Bosons in a Landau level at ν = 20 with V₀ and V₂ repulsion: bounds in the thermodynamic limit

Bosons are restricted to a Landau level of the infinite plane, at filling ν = 20. Pairs of relative angular momentum m have the energies V₀ = 0.5 and V₂ = 1, and the others none. The magnetic length is 1. Bound e, the least energy per particle of a translation-invariant state.

Bounds are rounded outwards (lower ones down, upper ones up). Gaps come from the printed numbers.

Uncorrelated bosons have e₀ = 2ν Σ V_m = 60. A condensate with one vortex per cell has e = ν Σ_G u(G) over the reciprocal lattice, with u = Σ V_m L_m(G²) exp(−G²/2) = (3/2 − 2 G² + (1/2) G⁴) exp(−G²/2). Averaged over translations, these bound e from above. Each u is taken at the unrounded G, and r collects the further shells and the rounding.
Triangular, G ≈ 0, 2.69, 4.67, 5.39: 20·[1.5 + 6·0.354 + 6·0.00366 + 6·0.000182 + r] ≤ 72.91, with r ≈ −0.002.
Square, G ≈ 0, 2.51, 3.54, 5.01: 20·[1.5 + 4·0.375 + 4·0.103 + 4·0.000931 + r] ≤ 68.34, with r ≈ 0.0009.
Rectangular of aspect 2.75 (the best of 32 further shapes), G ≈ 0, 1.51, 3.02, 4.16: 20·[1.5 + 2·(−0.147) + 2·0.259 + 2·0.0206 + r] ≤ 36.29, with r ≈ 0.049.

The pair projector on m has the Fourier transform 4π L_m(q²) exp(−q²/2), with Laguerre's L_m. A positive-definite interaction costs at least its Hartree energy less its self-energy, which for that projector is ν − (−1)^m per particle. Pairs with odd m don't occur, so their energies can be changed freely, and the others can be lowered. So use any pair energies w_m with w_m ≤ V_m for even m and P(x) = Σ w_m L_m(x) ≥ 0 for x = q² ≥ 0. Then e ≥ 19 Σ_even w_m + 21 Σ_odd w_m.
With w₀, …, w₃ = 0.5, 0.03, 0.47, −0.01, Σ w_m L_m(x) = 0.99 − 0.94 x + 0.44 x²/2! + 0.01 x³/3!. An exact root count shows P ≥ 0, with a local minimum of 0.0016 at q ≈ 1.44. So e ≥ 19·0.97 + 21·0.02 ≥ 18.85.
With w₀, …, w₅ = 0.5, 0.07, 0.38, 0.12, 0, −0.01, Σ w_m L_m(x) = 1.06 − 1.14 x + 0.64 x²/2! − 0.02 x³/3! − 0.05 x⁴/4! + 0.01 x⁵/5!. An exact root count shows P ≥ 0, with local minima of 0.0011 at q ≈ 1.39 and 1.9 at q ≈ 4.04. So e ≥ 19·0.88 + 21·0.18 ≥ 20.50.

The table gives the best such bound, with w_m to six places, as more m are used, so its rows are separate certificates that can beat the more coarsely rounded working above. It also describes the dual optimum (uncertified): the rings where P = 0, which carry all its structure factor, and its pairs per particle in each channel, which would be 40 without correlations.
m ≤ | e ≥ | gap | first rings, q | pairs, m = 0, 2, … | time
1 | 9.50 | 113% | – | 19.0 | 0.2 s
3 | 19.04 | 73% | 1.45 | 38.1, 0 | 0.6 s
5 | 20.58 | 66% | 1.39, 4.13 | 41.2, 0, 52.4 | 0.5 s
7 | 20.58 | 66% | 1.39, 4.13 | 41.2, 0, 52.4, 49.1 | 0.6 s
9 | 20.67 | 66% | 1.38, 3.98 | 41.4, 0, 50.1, 69.7 | 0.6 s
13 | 20.68 | 66% | 1.38, 3.95 | 41.4, 0, 49.8, 70.7 | 0.6 s
21 | 20.70 | 66% | 1.38, 3.91, 4.82 | 41.4, 0, 49.5, 71.7 | 0.7 s
33 | 20.70 | 66% | 1.38, 3.90, 4.73 | 41.4, 0, 49.5, 71.9 | 1 s
So 20.70 ≤ e ≤ 36.29, with the lower bound from the row m ≤ 21, whose own certificate isn't printed. Gaps are shares of e₀ − 36.29 = 23.71, and include the trial state's error.

Other fillings, with m ≤ 21:
ν | e ≥ | e ≤ | best state tried
2/3 | 0.24 | 1.21 | rectangular of aspect 2.75
3/2 | 1.07 | 2.73 | rectangular of aspect 2.75
3 | 2.61 | 5.45 | rectangular of aspect 2.75
6 | 5.77 | 10.89 | rectangular of aspect 2.75